Raising a lower bound a few operators at a time: one C–C σ bond and one C–H σ bond of methylketene with its C1–C2 bond stretched to 2.75 Å

Methylketene (C₃H₄O, SMILES CC=C=O, with its heavy atoms numbered from the left), with its C1–C2 bond stretched from 1.51 to 2.75 Å. Bond lengths in Å: C1–H7 1.09. We keep 4 electrons in 4 atom-centred combinations of RHF/6-31G orbitals, and freeze the other 26. They are 1 = sp(C1→H7), 2 = s(H7), 3 = p(C1→C2), 4 = sp(C2→C1).

Let a_p and b_p remove an up and a down electron from orbital p, and E_pq = a_p†a_q + b_p†b_q. Then H = Σ h_pq E_pq + ½ Σ (pq|rs) (E_pq E_rs − δ_qr E_ps) is defined by these rounded integrals, with h_pq = h_qp and (pq|rs) = (qp|rs) = (rs|pq). Any others are set to zero. That can drop small repulsion integrals, apart from their mean field, which we add to h. With that and the rounding, this H is only a model of the active space. Energies are in millihartree.
h11 = −1692, h22 = −1377, h33 = −1532, h44 = −1192, h12 = −426, h13 = −74, h14 = 1, h23 = 24, h24 = −5, h34 = −46
(11|11) = 794, (11|22) = 491, (11|33) = 573, (11|44) = 222, (22|22) = 826, (22|33) = 351, (22|44) = 176, (33|33) = 585, (33|44) = 266, (44|44) = 593
(12|12) = 13, (13|13) = 59, (23|23) = 6, (34|34) = 7
(11|12) = 6, (11|13) = 9, (11|24) = −2, (11|34) = −29, (22|12) = 25, (22|13) = −2, (22|14) = 2, (22|23) = −26, (22|24) = −6, (22|34) = −11, (33|12) = −10, (33|13) = 19, (33|23) = 12, (33|34) = −20, (44|13) = 15, (44|14) = −2, (44|23) = 8, (44|34) = −9
(12|23) = −3, (13|14) = −6, (13|34) = 2

E₀ is the lowest energy of this finite-basis H for 4 electrons with total spin 0. ⟨H⟩ is linear in the moments γ_pq = ⟨E_pq⟩ and Γ(pq|rs) = ⟨E_pq E_rs⟩ − δ_qr γ_ps, the spin-free one- and two-electron reduced density matrices (RDMs). As H is real, we can take the state to be real, with γ_pq = γ_qp and Γ(pq|rs) = Γ(rs|pq) = Γ(qp|sr). Minimizing ⟨H⟩ over all values of the moments that meet a chosen set of necessary conditions is a semidefinite program, and gives a lower bound (the variational 2-RDM method, or bootstrap).

Our operators are the excitations E_pq, the triplet excitations M_pq = √6 b_p†a_q, the singlet pairs S_pq = b_q a_p + b_p a_q, the triplet pairs T_pq = √6 a_q a_p, the hole pairs S† and T†, and c_p = √2 a_p and c†. The square roots only clear fractions. Averaging a state over all directions of its spin leaves γ and Γ unchanged, so we always do so, for trial states too. Then γ and Γ determine the averages of our operators' products. Normal ordering gives
⟨E_pq†E_rs⟩ = δ_pr γ_qs + Γ(qp|rs)
⟨M_pq†M_rs⟩ = 3δ_pr γ_qs − Γ(qp|rs) − 2Γ(qs|rp)
⟨S_pq†S_rs⟩ = Γ(pr|qs) + Γ(ps|qr)
⟨T_pq†T_rs⟩ = Γ(pr|qs) − Γ(ps|qr)
For holes, add 2δ_pq w_rs + 2δ_rs w_pq − δ_ps w_rq − δ_rq w_ps to each Γ(pq|rs), where w = δ − γ.

The N-representability conditions that we impose are:
- Sum rules, two for the number of electrons and one for the total spin: Σ γ_pp = 4, Σ_r Γ(pq|rr) = 3γ_pq and Σ_r Γ(pr|rq) = 0.
- Box bounds: 0 ≤ γ_pp ≤ 2, 0 ≤ Γ(pp|qq) ≤ 4, and any other γ is within ±1 and Γ within ±2.
- ⟨A†A⟩ ≥ 0 for each single operator A above.
- The square O†O has ⟨O†O⟩ ≥ 0 for every real combination O of the operators in a chosen basis, so that their moment matrix ⟨A†B⟩ is positive semidefinite. It has a block for each type of operator, and the constant 1 counts as type E. Complete blocks give the P (S, T), Q (S†, T†) and G (E, M) conditions.

This H is small enough to diagonalize, so we do that first. To make a trial state, we take the main kets of the exact lowest state, and optimize and round their amplitudes. This trial state, which we don't normalize, gives an upper bound. In its kets, pq creates the singlet pair a_p†b_q† + a_q†b_p†, and pp creates a_p†b_p†.
ψ = 100|12 34⟩ + 92|11 34⟩ + 71|11 44⟩ + 70|22 34⟩ + 65|12 44⟩ + 41|22 44⟩ + 35|12 33⟩ + 32|11 33⟩ + 27|22 33⟩ − 9|11 24⟩ + 6|14 22⟩ + 5|13 24⟩ − 4|33 44⟩ − 2|11 23⟩
Its energy is U ≈ −4534.655, and its correlation energy, counted from the determinant of its most occupied natural orbitals, is 68. The orbitals hold 1.13, 0.87, 0.87 and 1.13 electrons. By the gap we mean U minus the lower bound, and by a gain or loss a rise or fall of the lower bound. We also solve with complete blocks beforehand, and use that bound and E₀ to judge our progress and decide when to stop.

We start with the operators that come nearest to annihilating ψ, those whose ⟨A†A⟩ in ψ is under 0.7 times its average over all states with this number and spin:
Block E: E13, E14, E23, E32, E33, E41, E42
Block M: M12, M34, M43
Block S: S22, S33, S44
Block S†: S11†, S33†, S44†
Block T: T12, T34
Block T†: T12†, T34†
The bound is then −5533.

At each step we look for single operators or small groups that would rule out the current minimizer, and shortlist them, mainly by cheap estimates that use ψ. We try each candidate by solving again, and keep the one that raises the bound most per operator. Those that we show or work through are picked afterwards: the winner, and a sample that favours large gains and violations. Choices are made before rounding, and ties or very near ties are broken arbitrarily. Gains, losses and computed bounds follow from the rounded gaps, so a very small gain or loss shows as zero. Moments, matrix entries, weights and other diagnostics are each rounded from unrounded values, so they can disagree in the last digits, or show as zero when small. Numbers are computed in floating point unless they are called proved. Proved bounds are rounded outwards, and the windows between them come from the printed numbers, as do percentages. By the minimizer we mean the optimal moments, taken near their analytic centre if they aren't unique.

In tables, O combines the new operators, and perhaps some already in the basis, so that its square has a negative average at the minimizer.

Steps 1 to 7, showing only what we keep:
step | gap | add | O | ⟨O†O⟩ | in ψ | gain
1 | 998 | E22 | E22 + 0.9 E41 − 0.8 E42 | −5.8 | 1.3 | 252
2 | 746 | E12 | E12 + 0.9 E22 − 0.9 E42 | −5.8 | 3.5 | 109
3 | 637 | E11, E43 | E13 − 0.9 E11 + 0.8 E43 | −10 | 1.4 | 182
4 | 455 | 1 | E13 + 0.5 E12 − 1 | −1.0 | 0.70 | 109
5 | 346 | E21 | E21 − 0.9 E22 + 0.8 E12 | −5.0 | 1.1 | 149
6 | 197.0 | S34† | S44† + 0.6 S34† | −1.7 | 0.09 | 98.5
7 | 98.5 | E31 | E31 + 0.7 E43 | −1.7 | 1.4 | 52.2

The dual solution is a certificate: it writes ⟨H⟩ as the bound plus nonnegative terms, such as weighted squares. A term's slack is its value in ψ, so the slacks add up to the gap and show where the bound, or ψ, falls short. In a tight certificate, an operator's square can therefore have a large weight only if the operator nearly annihilates ψ. A certificate's split into squares isn't unique, so squares that we quote in different places can come from different splits. If a square averages to −v at the minimizer, forcing it up to zero should raise the bound by about kv²/2, where k is its stiffness. A new operator often gains more than that, since it allows other squares too. One extra solve gives the stiffness of every square: 1/k = gᵀ(∇²Φ)⁻¹g, where g is the gradient of that average with respect to the independent moments, and Φ = −μ Σ log det is the interior-point solver's barrier, summed over the blocks and scalar inequalities, at the central path's point with μ = gap/200.

Step 8. The gap is 46.3. We try 42 candidates, and show 10.
Terms with most slack, taking at most one from each block: the square of E22 + 0.32 E12 − 0.27 E21 − 1.01 + … with weight 326 has 23.
(a) The minimizer has Γ(12|43) = 0.33 (0.82 in ψ; coefficient 0 in ⟨H⟩) and Γ(22|34) = 0.34 (0.69 in ψ; coefficient −22 in ⟨H⟩, counting every term with this moment). For A = M12, B = M22 and C = M34,
⟨A†A⟩ = 3γ22 − 2Γ(11|22) − Γ(12|21) = 0.60
⟨A†B⟩ = −3Γ(12|22) = −1.20, ⟨B†B⟩ = 3γ22 − 3Γ(22|22) = 2.04
⟨A†C⟩ = −Γ(12|43) − 2Γ(13|42) = 0.45, ⟨B†C⟩ = −Γ(22|34) − 2Γ(23|42) = 0.41, ⟨C†C⟩ = 3γ44 − 2Γ(33|44) − Γ(34|43) = 0.79
So O = A + 0.6B − 0.6C has ⟨O†O⟩ = −0.66, against 0.47 in ψ.
Adding M22 would give the enlarged matrix the lowest eigenvalue −0.48, whose eigenvector's square has stiffness 60, which suggests a gain of 6.9. It gains 10.6.
(b) The minimizer has Γ(22|34) = 0.34 (0.69 in ψ; coefficient −22 in ⟨H⟩) and Γ(12|34) = 1.13 (0.74 in ψ; coefficient 0 in ⟨H⟩). For A = E22, B = E33, C = E21 and D = E34,
⟨A†A⟩ = γ22 + Γ(22|22) = 1.09
⟨A†B⟩ = Γ(22|33) = 0.86, ⟨B†B⟩ = γ33 + Γ(33|33) = 1.01
⟨A†C⟩ = γ12 + Γ(12|22) = 1.35, ⟨B†C⟩ = Γ(12|33) = 0.88, ⟨C†C⟩ = γ11 + Γ(12|21) = 1.80
⟨A†D⟩ = Γ(22|34) = 0.34, ⟨B†D⟩ = γ34 + Γ(33|34) = 1.16, ⟨C†D⟩ = Γ(12|34) = 1.13, ⟨D†D⟩ = γ44 + Γ(34|43) = 1.90
So O = A − 0.8B − 0.7C + 0.6D has ⟨O†O⟩ = −0.63, against 0.25 in ψ.
Adding E34 would give eigenvalue −0.42 and stiffness 44, so we expect 3.9. It gains 13.6.
Gains from other candidates: E24 → 3.1; M11 → 9.9; M14 → 0.1; M33 → 5.7; M44 → 5.4; S24 → 0.1; S34 → 3.2; S12† → 6.6.
We keep E34, which moves an electron from sp(C2→C1) to p(C1→C2). The new certificate has E34 in the square of E33 + 0.75 E11 − 0.19 E34 − 2.16 + …, with weight 213.

Step 9. The gap is 32.7. We try 36 candidates, and show 7.
The off-diagonal moments that lower the minimizer's energy most, relative to ψ, are Γ(13|13) = −0.10 (−0.01 in ψ; coefficient 59 in ⟨H⟩), Γ(12|12) = 0.13 (0.39 in ψ; coefficient 13 in ⟨H⟩) and γ13 = 0.052 (0.031 in ψ; coefficient −148 in ⟨H⟩).
The minimizer has Γ(24|24) = −0.17 (0.00 in ψ; coefficient 0 in ⟨H⟩), Γ(22|22) = 0.19 (0.29 in ψ), Γ(11|22) = 0.69, Γ(12|21) = 0.69, Γ(12|22) = 0.40, Γ(14|24) = 0.01 and Γ(44|44) = 0.35. For O = S22 − 0.5 S12 + 0.4 S44,
⟨O†O⟩ = 2Γ(22|22) + 0.25[Γ(11|22) + Γ(12|21)] + 0.32Γ(44|44) − 2Γ(12|22) + 1.6Γ(24|24) − 0.8Γ(14|24) = 0.38 + 0.35 + 0.11 − 0.80 − 0.27 − 0.01 = −0.24, against 0.17 in ψ.
Adding S12 would give eigenvalue −0.17 and stiffness 28, so we expect 0.4. It gains 6.7.
Other candidates:
add | lowest eigenvector of the enlarged matrix | eigenvalue −v | eigenvector's square in ψ | k | kv²/2 | gain
M11 | 0.8 M12 − 0.4 M43 − 0.4 M11 − 0.1 M34 | −0.17 | 0.047 | 420 | 6.1 | 10.3
M21, M22 | 0.6 M12 + 0.6 M22 − 0.5 M21 − 0.3 M43 + … | −0.42 | 0.13 | 130 | 11 | 22.4
S11, S12 | 0.7 S22 − 0.6 S12 + 0.4 S11 + 0.2 S44 + … | −0.30 | 0.16 | 84 | 3.8 | 18.2
S34 | 0.5 S44 + 0.5 S22 − 0.5 S34 + 0.5 S33 | −0.27 | 0.13 | 29 | 1.1 | 2.4
T13 | T12 − 0.1 T34 + 0.1 T13 | −0.015 | 0.0043 | 6700 | 0.8 | 1.1
T23 | 0.9 T12 + 0.3 T34 + 0.1 T23 | −0.019 | 0.0042 | 3400 | 0.6 | 1.3
We keep M21 and M22. The operator M22 − 0.9 M21 takes an electron from the antibonding combination of s(H7) and sp(C1→H7), φ2 − 0.9φ1 (where φ_p is orbital p), which holds only 0.02 electrons. So its square averages to only 0.049 in ψ, against 1.7 for M22 alone. The new certificate has M22 in the square of M22 + 0.68 M12 − 0.58 M21 − 0.14 M43 + …, with weight 73, and its cross terms with M22 supply −256 of the coefficient −852 of γ12 in ⟨H⟩.

Step 10. The gap is 10.28. We try 29 candidates, and show 10.
Off the diagonal, the energy is lowered most by Γ(13|13) = −0.12 (−0.01 in ψ; coefficient 59 in ⟨H⟩), γ13 = 0.07 (0.03 in ψ; coefficient −148 in ⟨H⟩) and Γ(22|24) = 0.10 (−0.01 in ψ; coefficient −12 in ⟨H⟩).
The minimizer has Γ(22|24) = 0.10 (−0.01 in ψ; coefficient −12 in ⟨H⟩) and Γ(12|24) = −0.12 (−0.04 in ψ; coefficient 0 in ⟨H⟩). For A = E22, B = E24, C = E14 and D = E21,
⟨A†A⟩ = γ22 + Γ(22|22) = 1.14
⟨A†B⟩ = γ24 + Γ(22|24) = 0.13, ⟨B†B⟩ = γ44 + Γ(24|42) = 0.65
⟨A†C⟩ = Γ(14|22) = 0.02, ⟨B†C⟩ = Γ(14|42) = −0.55, ⟨C†C⟩ = γ44 + Γ(14|41) = 0.50
⟨A†D⟩ = γ12 + Γ(12|22) = 1.36, ⟨B†D⟩ = γ14 + Γ(12|24) = −0.09, ⟨C†D⟩ = Γ(12|14) = −0.03, ⟨D†D⟩ = γ11 + Γ(12|21) = 1.71
So O = A − B − 0.9C − 0.8D has ⟨O†O⟩ = −0.36, against 0.10 in ψ.
Adding E24 would give eigenvalue −0.17 and stiffness 44, so we expect 0.64. It gains 1.29.
Other candidates:
add | eigenvector | −v | in ψ | k | kv²/2 | gain
M11 | 0.6 M12 − 0.5 M11 + 0.4 M43 + 0.3 M34 + … | −0.035 | 0.0034 | 370 | 0.23 | 0.93
M23 | 0.7 M22 − 0.5 M21 + 0.4 M12 + 0.1 M23 + … | −0.011 | 0.0060 | 4100 | 0.25 | 0.49
M44 | 0.5 M22 + 0.4 M34 + 0.4 M44 − 0.4 M43 + … | −0.035 | 0.0026 | 590 | 0.36 | 0.43
S34 | 0.6 S44 − 0.5 S34 + 0.5 S22 + 0.4 S33 | −0.23 | 0.12 | 10 | 0.26 | 1.25
S12† | 0.7 S11† + 0.5 S33† + 0.4 S12† − 0.3 S44† + … | −0.14 | 0.028 | 220 | 2.2 | 2.25
S13† | 0.8 S33† + 0.4 S34† + 0.2 S11† + 0.2 S13† + … | −0.020 | 0.037 | 1700 | 0.34 | 0.36
S22† | 0.7 S44† − 0.5 S11† + 0.5 S22† + 0.2 S34† + … | −0.19 | 0.015 | 7.8 | 0.14 | 0.63
T14, T23, T24 | 0.7 T12 − 0.5 T14 + 0.4 T24 + 0.3 T34 + … | −0.11 | 0.022 | 200 | 1.2 | 0.79
T13†, T14†, T23† | 0.7 T34† − 0.5 T23† − 0.4 T13† + 0.3 T12† + … | −0.11 | 0.022 | 200 | 1.2 | 0.79
We keep S12†, which puts a singlet pair into sp(C1→H7) and s(H7). The operator S12† + 1.1 S11† puts an electron into the bonding combination of s(H7) and sp(C1→H7), φ2 + 1.1φ1, which already holds 1.98 electrons. So its square averages to only 0.061 in ψ, against 1.2 for S12† alone. The new certificate has S12† in the square of S11† + 0.87 S33† + 0.65 S12† + 0.46 S34† + …, with weight 14.

Step 11. The gap is 8.03. We try 33 candidates, and show 9.
Slack in each block or other part of the certificate, leaving out any that rounds to zero: E 6.8, M 0.7, S† 0.5.
Terms with most slack: the square of E22 − 0.92 E13 − 0.83 E23 + 0.71 E12 + … with weight 41 has 2.5; the square of M22 + 0.68 M12 − 0.58 M21 − 0.15 M43 + … with weight 69 has 0.7.
(a) The minimizer has Γ(24|44) = −0.058 (−0.024 in ψ; coefficient 0 in ⟨H⟩) and γ24 = 0.004 (−0.029 in ψ; coefficient −10 in ⟨H⟩). For A = S44†, B = S34† and C = S24†,
⟨A†A⟩ = 4 − 4γ44 + 2Γ(44|44) = 0.199
⟨A†B⟩ = −2γ34 + 2Γ(34|44) = −0.552, ⟨B†B⟩ = 2 − γ33 − γ44 + Γ(33|44) + Γ(34|43) = 1.54
⟨A†C⟩ = −2γ24 + 2Γ(24|44) = −0.12, ⟨B†C⟩ = −γ23 + Γ(23|44) + Γ(24|43) = −0.09, ⟨C†C⟩ = 2 − γ22 − γ44 + Γ(22|44) + Γ(24|42) = 0.46
So O = A + 0.4B + 0.3C has ⟨O†O⟩ = −0.048, against 0.041 in ψ.
Adding S24† would give eigenvalue −0.065 and stiffness 150, so we expect 0.32. It gains 0.76.
(b) The minimizer has Γ(11|22) = 0.601 (0.586 in ψ) and Γ(11|12) = 0.566 (0.562 in ψ; coefficient 12 in ⟨H⟩). For A = M11 and B = M21,
⟨A†A⟩ = 3γ11 − 3Γ(11|11) = 1.766
⟨A†B⟩ = −3Γ(11|12) = −1.699, ⟨B†B⟩ = 3γ11 − 2Γ(11|22) − Γ(12|21) = 1.592
So O = A + B has ⟨O†O⟩ = −0.040, against 0.013 in ψ.
Adding M11 would give eigenvalue −0.029 and stiffness 620, so we expect 0.26. It gains 1.48.
(c) The minimizer has Γ(12|21) = 0.591 (0.576 in ψ; coefficient 13 in ⟨H⟩), Γ(13|22) = 0.081 (0.04 in ψ; coefficient −4 in ⟨H⟩), Γ(11|22) = 0.601, Γ(12|23) = −0.068, Γ(22|33) = 0.78 and Γ(23|32) = −0.36. For O = T12 + 0.1 T23,
⟨O†O⟩ = [Γ(11|22) − Γ(12|21)] + 0.01[Γ(22|33) − Γ(23|32)] + 0.2[Γ(12|23) − Γ(13|22)] = 0.0100 + 0.0114 − 0.0298 = −0.0084, against 0.0025 in ψ.
Adding T23 would give eigenvalue −0.011 and stiffness 1500, so we expect 0.09. It gains 0.14.
Gains from other candidates: E24 → 0.91; S13† → 0.67; S22† → 0.70; T24 → 0.06; T13†, T14† and T23† → 1.00; T23† → 0.03.
We keep M11, which flips the spin in sp(C1→H7). The operator M11 + 0.9 M21 puts an electron into the bonding combination of sp(C1→H7) and s(H7), φ1 + 0.9φ2, which already holds 1.98 electrons. So its square averages to only 0.038 in ψ, against 1.7 for M11 alone. The new certificate has M11 in the square of M11 + 0.64 M21 − 0.44 M12 + 0.1 M22 + …, with weight 84, and its cross terms with M11 supply −221 of the coefficient −852 of γ12 in ⟨H⟩.

Step 12. The gap is 6.55. We try 33 candidates, and show 10.
Off the diagonal, the energy is lowered most by Γ(13|13) = −0.05 (−0.01 in ψ; coefficient 59 in ⟨H⟩), γ13 = 0.047 (0.031 in ψ; coefficient −148 in ⟨H⟩), Γ(22|23) = 0.000 (−0.015 in ψ; coefficient −52 in ⟨H⟩) and Γ(22|24) = 0.05 (−0.01 in ψ; coefficient −12 in ⟨H⟩).
add | eigenvector | −v | in ψ | k | kv²/2 | gain
E24 | 0.6 E24 − 0.5 E22 + 0.4 E14 + 0.3 E21 + … | −0.074 | 0.011 | 66 | 0.18 | 0.84
M14 | 0.6 M22 + 0.5 M12 − 0.5 M43 − 0.08 M14 + … | −0.0091 | 0.0050 | 1600 | 0.07 | 0.15
M24 | 0.7 M12 + 0.7 M22 − 0.2 M21 + 0.1 M24 + … | −0.026 | 0.026 | 260 | 0.09 | 0.30
M31 | 0.6 M12 + 0.5 M22 − 0.4 M21 + 0.05 M31 + … | −0.0043 | 0.0083 | 7900 | 0.07 | 0.13
M31, M41, M42 | 0.5 M42 + 0.4 M11 + 0.4 M22 − 0.4 M41 + … | −0.13 | 0.030 | 32 | 0.27 | 0.54
M44 | 0.5 M34 + 0.5 M12 + 0.4 M44 − 0.3 M43 + … | −0.015 | 0.0043 | 440 | 0.05 | 0.06
S13† | 0.7 S33† + 0.5 S11† + 0.4 S34† + 0.2 S13† + … | −0.013 | 0.010 | 4000 | 0.34 | 0.44
S22† | 0.7 S44† + 0.6 S22† + 0.4 S12† − 0.2 S11† + … | −0.093 | 0.0064 | 3.1 | 0.01 | 0.27
T13 | T12 + 0.08 T13 + … | −0.010 | 0.0029 | 7400 | 0.37 | 0.33
T24† | T34† − 0.08 T24† + … | −0.010 | 0.0029 | 7400 | 0.37 | 0.33
We keep E24, which moves an electron from sp(C2→C1) to s(H7). The operator E24 + 1.1 E14 puts an electron into the bonding combination of s(H7) and sp(C1→H7), φ2 + 1.1φ1, which already holds 1.98 electrons. So its square averages to only 0.028 in ψ, against 0.62 for E24 alone. The new certificate has E24 in the square of E13 + 0.71 E23 + 0.36 E24 + 0.3 E14 + 1.26 + …, with weight 45.

Step 13. The gap is 5.71. We try 31 candidates, and show 12.
Terms with most slack: the square of E31 − 0.84 E32 − 0.33 E11 − 0.33 E23 + … with weight 53 has 1.8; the square of S11† + 0.67 S12† + 0.42 S33† + 0.29 S34† + … with weight 34 has 0.5; the square of M11 + 0.6 M21 − 0.57 M12 + 0.08 M43 + … with weight 79 has 0.38.
(a) The minimizer has Γ(23|23) = −0.04 (0.00 in ψ; coefficient 6 in ⟨H⟩). For A = S22, B = S33, C = S12 and D = S44,
⟨A†A⟩ = 2Γ(22|22) = 0.554
⟨A†B⟩ = 2Γ(23|23) = −0.089, ⟨B†B⟩ = 2Γ(33|33) = 0.210
⟨A†C⟩ = 2Γ(12|22) = 0.810, ⟨B†C⟩ = 2Γ(13|23) = −0.005, ⟨C†C⟩ = Γ(11|22) + Γ(12|21) = 1.19
⟨A†D⟩ = 2Γ(24|24) = −0.04, ⟨B†D⟩ = 2Γ(34|34) = 0.37, ⟨C†D⟩ = 2Γ(14|24) = −0.02, ⟨D†D⟩ = 2Γ(44|44) = 0.72
So O = A + B − 0.7C − 0.4D has ⟨O†O⟩ = −0.12, against 0.019 in ψ.
Adding S12 would give eigenvalue −0.048 and stiffness 400, so we expect 0.46. It gains 0.42.
(b) The minimizer has Γ(12|21) = 0.592 (0.576 in ψ; coefficient 13 in ⟨H⟩), Γ(11|22) = 0.594, Γ(12|23) = −0.058, Γ(13|22) = 0.064, Γ(22|33) = 0.78 and Γ(23|32) = −0.35. For O = T12 + 0.1 T23,
⟨O†O⟩ = [Γ(11|22) − Γ(12|21)] + 0.01[Γ(22|33) − Γ(23|32)] + 0.2[Γ(12|23) − Γ(13|22)] = 0.0020 + 0.0113 − 0.0244 = −0.0111, against 0.0025 in ψ.
Adding T23 would give eigenvalue −0.012 and stiffness 11000, so we expect 0.79. It gains 0.77.
Gains from other candidates: M23 → 0.29; S11, S12 and S34 → 1.34; S14† → 0.12; S14†, S22† and S24† → 0.33; S22† → 0.21; S23† → 0.35; T13 → 0.77; T24 → 0.14; T14† → 0.77; T24† → 0.77.
We keep T23, which takes a triplet pair from s(H7) and p(C1→C2). To see why T12 and T23 go together, note that T12|11 24⟩ = T23|12 34⟩. These kets have amplitudes −9 and 100 in ψ, so they cancel in T12 + 0.09 T23. Its square averages to 0.0023 in ψ, against 0.010 for T12 alone. The new certificate has T23 in the square of T12 + 0.15 T34 + 0.09 T23, with weight 100.

Step 14. The gap is 4.94. We try 31 candidates, and show 8.
Slack by part: E 4.05, M 0.26, S 0.07, S† 0.37, T 0.19.
(a) The minimizer has γ14 = 0.009 (0.025 in ψ; coefficient 2 in ⟨H⟩) and Γ(24|43) = −0.047 (−0.032 in ψ; coefficient 0 in ⟨H⟩). For A = T34†, B = T24† and C = T13†,
⟨A†A⟩ = 6 − 3γ33 − 3γ44 + Γ(33|44) − Γ(34|43) = 0.0092
⟨A†B⟩ = −3γ23 + Γ(23|44) − Γ(24|43) = 0.124, ⟨B†B⟩ = 6 − 3γ22 − 3γ44 + Γ(22|44) − Γ(24|42) = 1.47
⟨A†C⟩ = 3γ14 + Γ(13|34) − Γ(14|33) = 0.061, ⟨B†C⟩ = Γ(12|34) − Γ(14|32) = 1.12, ⟨C†C⟩ = 6 − 3γ11 − 3γ33 + Γ(11|33) − Γ(13|31) = 1.49
So O = A − 0.12B + 0.05C has ⟨O†O⟩ = −0.0030, against 0.0037 in ψ.
Adding T13† and T24† would give eigenvalue −0.0040 and stiffness 13000, so we expect 0.10. They gain 0.16, and separately they gain 0.00 and 0.06.
(b) The minimizer has Γ(23|23) = −0.05 (0.00 in ψ; coefficient 6 in ⟨H⟩). For A = S22, B = S33, C = S12 and D = S44,
⟨A†A⟩ = 2Γ(22|22) = 0.56
⟨A†B⟩ = 2Γ(23|23) = −0.097, ⟨B†B⟩ = 2Γ(33|33) = 0.20
⟨A†C⟩ = 2Γ(12|22) = 0.814, ⟨B†C⟩ = 2Γ(13|23) = 0.012, ⟨C†C⟩ = Γ(11|22) + Γ(12|21) = 1.18
⟨A†D⟩ = 2Γ(24|24) = −0.05, ⟨B†D⟩ = 2Γ(34|34) = 0.37, ⟨C†D⟩ = 2Γ(14|24) = −0.01, ⟨D†D⟩ = 2Γ(44|44) = 0.72
So O = A + B − 0.7C − 0.4D has ⟨O†O⟩ = −0.16, against 0.019 in ψ.
Adding S12 would give eigenvalue −0.060 and stiffness 410, so we expect 0.74. It gains 0.53.
Gains from other candidates: M13 → 0.05; M24 → 0.03; M31 → 0.16; M33 → 0.06; S11, S12 and S34 → 1.39; S23† → 0.33.
We keep S12, which takes a singlet pair from sp(C1→H7) and s(H7). The operator S12 − 1.1 S22 takes an electron from the antibonding combination of sp(C1→H7) and s(H7), φ1 − 1.1φ2, which holds only 0.02 electrons. So its square averages to only 0.061 in ψ, against 1.2 for S12 alone. The new certificate has S12 in the square of S22 − 0.68 S12 + 0.52 S33 − 0.2 S44, with weight 10.

Step 15. The gap is 4.41. We try 30 candidates, and show 8.
(a) The minimizer has Γ(24|24) = −0.023 (−0.003 in ψ; coefficient 0 in ⟨H⟩) and Γ(23|24) = 0.034 (0.007 in ψ; coefficient 0 in ⟨H⟩). For A = S22, B = S44, C = S34 and D = S12,
⟨A†A⟩ = 2Γ(22|22) = 0.567
⟨A†B⟩ = 2Γ(24|24) = −0.046, ⟨B†B⟩ = 2Γ(44|44) = 0.720
⟨A†C⟩ = 2Γ(23|24) = 0.068, ⟨B†C⟩ = 2Γ(34|44) = 1.049, ⟨C†C⟩ = Γ(33|44) + Γ(34|43) = 1.53
⟨A†D⟩ = 2Γ(12|22) = 0.813, ⟨B†D⟩ = 2Γ(14|24) = 0.004, ⟨C†D⟩ = Γ(13|24) + Γ(14|23) = 0.05, ⟨D†D⟩ = Γ(11|22) + Γ(12|21) = 1.18
So O = A + B − 0.7C − 0.6D has ⟨O†O⟩ = −0.13, against 0.018 in ψ.
Adding S34 would give eigenvalue −0.056 and stiffness 400, so we expect 0.63. It gains 0.54.
(b) The minimizer has γ23 = −0.042 (−0.036 in ψ; coefficient 48 in ⟨H⟩) and Γ(24|43) = −0.043 (−0.032 in ψ; coefficient 0 in ⟨H⟩). For A = T34† and B = T24†,
⟨A†A⟩ = 6 − 3γ33 − 3γ44 + Γ(33|44) − Γ(34|43) = 0.0089
⟨A†B⟩ = −3γ23 + Γ(23|44) − Γ(24|43) = 0.128, ⟨B†B⟩ = 6 − 3γ22 − 3γ44 + Γ(22|44) − Γ(24|42) = 1.48
So O = A − 0.1B has ⟨O†O⟩ = −0.0019, against 0.0039 in ψ.
Adding T24† would give eigenvalue −0.0023 and stiffness 48000, so we expect 0.13. It gains 0.14.
Gains from other candidates: M23 → 0.17; M31 → 0.15; M31 and M32 → 0.36; M33 → 0.07; S13† → 0.24; S23† → 0.34.
We keep S34, which takes a singlet pair from p(C1→C2) and sp(C2→C1). Note that S44|12 44⟩ = S34|12 34⟩. These kets have amplitudes 65 and 100 in ψ, so they cancel in S44 − 0.65 S34. Its square averages to 0.0081 in ψ, against 0.72 for S44 alone. The new certificate has S34 in the square of S44 − 0.87 S34 + 0.5 S33 + 0.24 S22 + …, with weight 21, and its cross terms with S34 supply −36 of the coefficient −40 of Γ(33|34) in ⟨H⟩.

Step 16. The gap is 3.87. We try 30 candidates, and show 11.
Terms with most slack: the square of E11 + 0.95 E13 − 0.8 E12 + 0.71 E23 + … with weight 48 has 1.1; the square of T12 + 0.13 T34 + 0.08 T23 with weight 121 has 0.24.
(a) The minimizer has γ23 = −0.044 (−0.036 in ψ; coefficient 48 in ⟨H⟩). For A = T34† and B = T24†,
⟨A†A⟩ = 6 − 3γ33 − 3γ44 + Γ(33|44) − Γ(34|43) = 0.0080
⟨A†B⟩ = −3γ23 + Γ(23|44) − Γ(24|43) = 0.124, ⟨B†B⟩ = 6 − 3γ22 − 3γ44 + Γ(22|44) − Γ(24|42) = 1.47
So O = A − 0.1B has ⟨O†O⟩ = −0.0021, against 0.0039 in ψ.
Adding T24† would give eigenvalue −0.0025 and stiffness 65000, so we expect 0.20. It gains 0.21.
(b) The minimizer has Γ(13|13) = −0.029 (−0.007 in ψ; coefficient 59 in ⟨H⟩). For A = S33, B = S11, C = S12 and D = S44,
⟨A†A⟩ = 2Γ(33|33) = 0.206
⟨A†B⟩ = 2Γ(13|13) = −0.058, ⟨B†B⟩ = 2Γ(11|11) = 1.077
⟨A†C⟩ = 2Γ(13|23) = −0.023, ⟨B†C⟩ = 2Γ(11|12) = 1.119, ⟨C†C⟩ = Γ(11|22) + Γ(12|21) = 1.178
⟨A†D⟩ = 2Γ(34|34) = 0.378, ⟨B†D⟩ = 2Γ(14|14) = −0.011, ⟨C†D⟩ = 2Γ(14|24) = −0.037, ⟨D†D⟩ = 2Γ(44|44) = 0.72
So O = A + 0.8B − 0.7C − 0.5D has ⟨O†O⟩ = −0.056, against 0.013 in ψ.
Adding S11 would give eigenvalue −0.024 and stiffness 800, so we expect 0.23. It gains 0.32.
Gains from other candidates: M31 → 0.15; M32 → 0.06; M41 → 0.05; S13 → 0.02; S13 and S23 → 0.23; S22† → 0.11; S23† → 0.23; T14 and T24 → 0.16; T23† and T24† → 0.26.
We keep S11, which takes a singlet pair from sp(C1→H7). Note that S11|11 34⟩ = S12|12 34⟩. These kets have amplitudes 92 and 100 in ψ, so they cancel in S11 − 0.92 S12. Its square averages to 0.012 in ψ, against 1.1 for S11 alone. The new certificate has S11 in the square of S33 − 0.69 S12 + 0.69 S11 + 0.12 S22 + …, with weight 13, and its cross terms with S11 supply 4.4 of the coefficient 13 of Γ(12|12) in ⟨H⟩.

Step 17. The gap is 3.55. We try 28 candidates, and show 13.
(a) The minimizer has Γ(11|11) = 0.541 (0.548 in ψ) and Γ(12|13) = 0.038 (0.016 in ψ; coefficient 0 in ⟨H⟩). For A = S11†, B = S12†, C = S23† and D = S33†,
⟨A†A⟩ = 4 − 4γ11 + 2Γ(11|11) = 0.5721
⟨A†B⟩ = −2γ12 + 2Γ(11|12) = −0.8138, ⟨B†B⟩ = 2 − γ11 − γ22 + Γ(11|22) + Γ(12|21) = 1.1736
⟨A†C⟩ = 2Γ(12|13) = 0.077, ⟨B†C⟩ = −γ13 + Γ(12|23) + Γ(13|22) = −0.023, ⟨C†C⟩ = 2 − γ22 − γ33 + Γ(22|33) + Γ(23|32) = 0.70
⟨A†D⟩ = 2Γ(13|13) = −0.037, ⟨B†D⟩ = 2Γ(13|23) = −0.044, ⟨C†D⟩ = −2γ23 + 2Γ(23|33) = 0.09, ⟨D†D⟩ = 4 − 4γ33 + 2Γ(33|33) = 0.73
So O = A + 0.7B − 0.1C + 0.1D has ⟨O†O⟩ = −0.0054, against 0.011 in ψ.
Adding S23† would give eigenvalue −0.013 and stiffness 3000, so we expect 0.25. It gains 0.30.
(b) The minimizer has γ13 = 0.043 (0.031 in ψ; coefficient −148 in ⟨H⟩) and Γ(33|34) = 0.2736 (0.2761 in ψ; coefficient −40 in ⟨H⟩). For A = S33†, B = S34† and C = S13†,
⟨A†A⟩ = 4 − 4γ33 + 2Γ(33|33) = 0.7333
⟨A†B⟩ = −2γ34 + 2Γ(33|34) = −1.0488, ⟨B†B⟩ = 2 − γ33 − γ44 + Γ(33|44) + Γ(34|43) = 1.5363
⟨A†C⟩ = −2γ13 + 2Γ(13|33) = −0.0813, ⟨B†C⟩ = −γ14 + Γ(13|34) + Γ(14|33) = −0.016, ⟨C†C⟩ = 2 − γ11 − γ33 + Γ(11|33) + Γ(13|31) = 0.423
So O = A + 0.7B + 0.2C has ⟨O†O⟩ = −0.0023, against 0.0077 in ψ.
Adding S13† would give eigenvalue −0.012 and stiffness 4900, so we expect 0.35. It gains 0.28.
Gains from other candidates: M14 → 0.01; M23 → 0.02; M24 → 0.02; M31 and M32 → 0.33; M33 → 0.03; M41 → 0.03; M44 → 0.03; S13 → 0.10; S13 and S23 → 0.25; T13 → 0.13; T24† → 0.13.
We keep S23†, which puts a singlet pair into s(H7) and p(C1→C2). The new certificate has S23† in the square of S11† + 0.7 S12† + 0.46 S33† − 0.11 S23† + …, with weight 24, and its cross terms with S23† supply −3.8 of the coefficient −6 of Γ(12|23) in ⟨H⟩.

Steps 18 to 20, showing only what we keep:
step | gap | add | O | ⟨O†O⟩ | in ψ | gain
18 | 3.25 | S13, S23 | S22 − 0.8 S13 + 0.8 S23 − 0.7 S12 | −0.046 | 0.013 | 0.24
19 | 3.01 | M31 | M11 − 0.6 M12 + 0.6 M21 + 0.13 M43 − 0.04 M31 | −0.0025 | 0.0067 | 0.13
20 | 2.883 | M23, M33 | M21 − M22 + M34 − 0.7 M33 − 0.2 M23 | −0.038 | 0.023 | 0.173

With 24 operators added, the bound is −4537.365 and the gap is 2.710. We stop here, because little is left to gain in this way.

To judge what completing one block would gain, we can add up kv²/2 over the negative eigenvectors that it would have at the last minimizer:
block | lowest eigenvalue | Σ kv²/2 | gain
E | 0 | 0 | 0.000
M | −0.014 | 0.040 | 0.198
S | −0.0048 | 0.006 | 0.077
S† | −0.011 | 0.021 | 0.172
T | −0.00084 | 0.020 | 0.049
T† | −0.00084 | 0.020 | 0.049
Completing every block, which gives all of P, Q and G, would leave a gap of 2.194. Adding the T1 and T2 conditions as well, ⟨O†O + OO†⟩ ≥ 0 for every cubic O, would leave 0.297.

To see which of the first 18 choices still matter, we take each out of the final basis in turn:
operators | gain when added | loss if removed now
E22 | 252 | 55.4
E12 | 109 | 7.44
E11, E43 | 182 | 11.56
1 | 109 | 8.21
E21 | 149 | 4.54
S34† | 98.5 | 0.48
E31 | 52.2 | 1.52
E34 | 13.6 | 2.87
M21, M22 | 22.4 | 2.79
S12† | 2.25 | 1.04
M11 | 1.48 | 0.188
E24 | 0.84 | 1.24
T23 | 0.77 | 0.42
S12 | 0.53 | 1.15
S34 | 0.54 | 0.66
S11 | 0.32 | 0.39
S23† | 0.30 | 0.231
S13, S23 | 0.24 | 0.31

The sum-of-squares certificate for the conditions that we chose, rounded to rational numbers and verified in exact arithmetic, proves E₀ ≥ −4537.365. These are some of its main squares:
weight | operator | slack
553 | E22 + 0.51 E11 + 0.36 E33 − 1.89 + … | 0.32
367 | E11 + 0.5 E33 − 0.47 E12 − 1.46 + … | 0.25
64 | M11 − 0.64 M12 + 0.46 M21 + 0.26 M43 + … | 0.27
31 | M22 − 0.71 M21 + 0.44 M12 + 0.31 M33 + … | 0.14
29 | S11† + 0.7 S12† + 0.37 S33† + 0.2 S34† + … | 0.14
20 | E24 + 0.89 E14 − 0.81 E31 + 0.55 E32 + … | 0.53

With the trial state, we have proved −4537.365 ≤ E₀ ≤ −4534.654, a window of 2.711, or 4.0% of ψ's correlation energy. Our earlier diagonalization gave E₀ ≈ −4534.951, so the lower bound is off by 2.414 and the upper by 0.297.